Bound states of a waveguide link with two leads

· ↑ · · · ·
· A B · · ·
· · C · · ·
· · D · E ·
← F G H I J
· K · L M ·

The lettered columns are 2, 2, 3, 2 and 3 wide, and the rows, from the top, 3, 2, 3, 1 and 1 high. Each arrow continues its row or column to infinity. With hard walls, bound the eigenvalues λₙ of −∇² below the continuum.

Bounds are rounded outwards (lower ones down, upper ones up). Gaps and binding energies come from the printed numbers.

The leads are 1 and 2 wide, so the continuum's edge is π²/4 = 2.467401. Hersch's method gives each shared border its own number p, and adds p∫ψ² over that border to the energy on one side and −p∫ψ² on the other, which changes nothing in total. Each piece then separates into intervals with these Robin coefficients at their ends (∞ at walls), and λ₁ is at least the lowest piece's level. The table gives each interval's two coefficients and its ground state, with rounded constants and coordinates measured within the piece, and adds up the exact levels, each rounded down.

piece | x ends: ground state | y ends: ground state | level ≥
A | (∞, 0): sin(πx/4) | (∞, 1.08): sin(0.829y) | 0.616 + 0.687 = 1.303
B | (0, ∞): cos(πx/4) | (1.07, ∞): sin(0.828(3−y)) | 0.616 + 0.685 = 1.301
C | (∞, ∞): sin(πx/2) | (1.07, −1.07): exp(1.07y) | 2.467 − 1.145 = 1.322
D | (∞, ∞): sin(πx/2) | (0.91, −1.07): cosh(1.07y + 1.3) | 2.467 − 1.146 = 1.321
E | (∞, ∞): sin(πx/2) | (−1.08, ∞): sinh(1.08(3−y)) | 2.467 − 1.160 = 1.307
F | (2.93, −1.8): sinh(1.80x + 0.72) | (1.36, ∞): sin(2.14(1−y)) | −3.238 + 4.568 = 1.330
G | (1.8, 1.59): sin(1.03x + 0.52) | (∞, −0.91): sin(0.515y) | 1.051 + 0.265 = 1.316
H | (−1.59, −1.13): cosh(1.59(3−x) − 0.89) | (0.8, ∞): sin(1.96(1−y)) | −2.533 + 3.836 = 1.303
I | (1.13, 2.92): sin(1.03(2−x) + 0.34) | (−0.37, 1.08): sin(0.500(1−y) + 0.43) | 1.063 + 0.250 = 1.313
J | (−2.92, ∞): sinh(2.92(3−x)) | (∞, ∞): sin(πy) | −8.527 + 9.869 = 1.342
K | (∞, ∞): sin(πx/2) | (∞, −1.36): sinh(1.08y) | 2.467 − 1.161 = 1.306
L | (∞, 1.37): sin(0.860x) | (∞, −0.8): sin(0.759y) | 0.740 + 0.576 = 1.316
M | (−1.37, ∞): sinh(1.36(2−x)) | (∞, 0.37): sin(1.78y) | −1.845 + 3.154 = 1.309

The lead at F, with p = −2.93, has π² − 2.93² ≥ 1.284 and the lead at A, with p = −1.08, has π²/4 − 1.08² ≥ 1.301. So λ₁ ≥ 1.284.

Cutting off a lead 1.5 widths down with a Robin wall of coefficient κ leaves a tail that costs at least its threshold minus κ². So λₙ is at least the smaller of that and the cut region's n-th level, which finite elements bound by Lehmann–Goerisch. The same functions, with tails that decay at the rate κ, give upper bounds. Binding is the edge minus the upper bound.

n | widest lead's κ | lower | upper | binding/edge | gap/binding
1 | 1.008 | 1.45092 | 1.45094 | 41.2% | 0.0020%
2 | 0.4778 | 2.23879 | 2.23893 | 9.26% | 0.061%

Neumann cuts at the arrows' tails (Robin ones in narrower leads) leave level 3 at or above 2.488, so exactly two levels lie below the edge. The maps give the trial probabilities in percent (uncertified), with the sign of ψ, or ± where both signs matter.

n = 1, with 2% in the leads:
48 48  ·  ·  ·
 ·  2  ·  ·  ·
 · <1  · <1  ·
<1 <1 <1 <1 <1
<1  · <1 <1  ·

n = 2, with under 1% in the leads:
 <1  <1   ·   ·   ·
  ·  <1   ·   ·   ·
  ·  <1   · +23   ·
 <1  <1 +10 +42  <1
 <1   ·  +9 +16   ·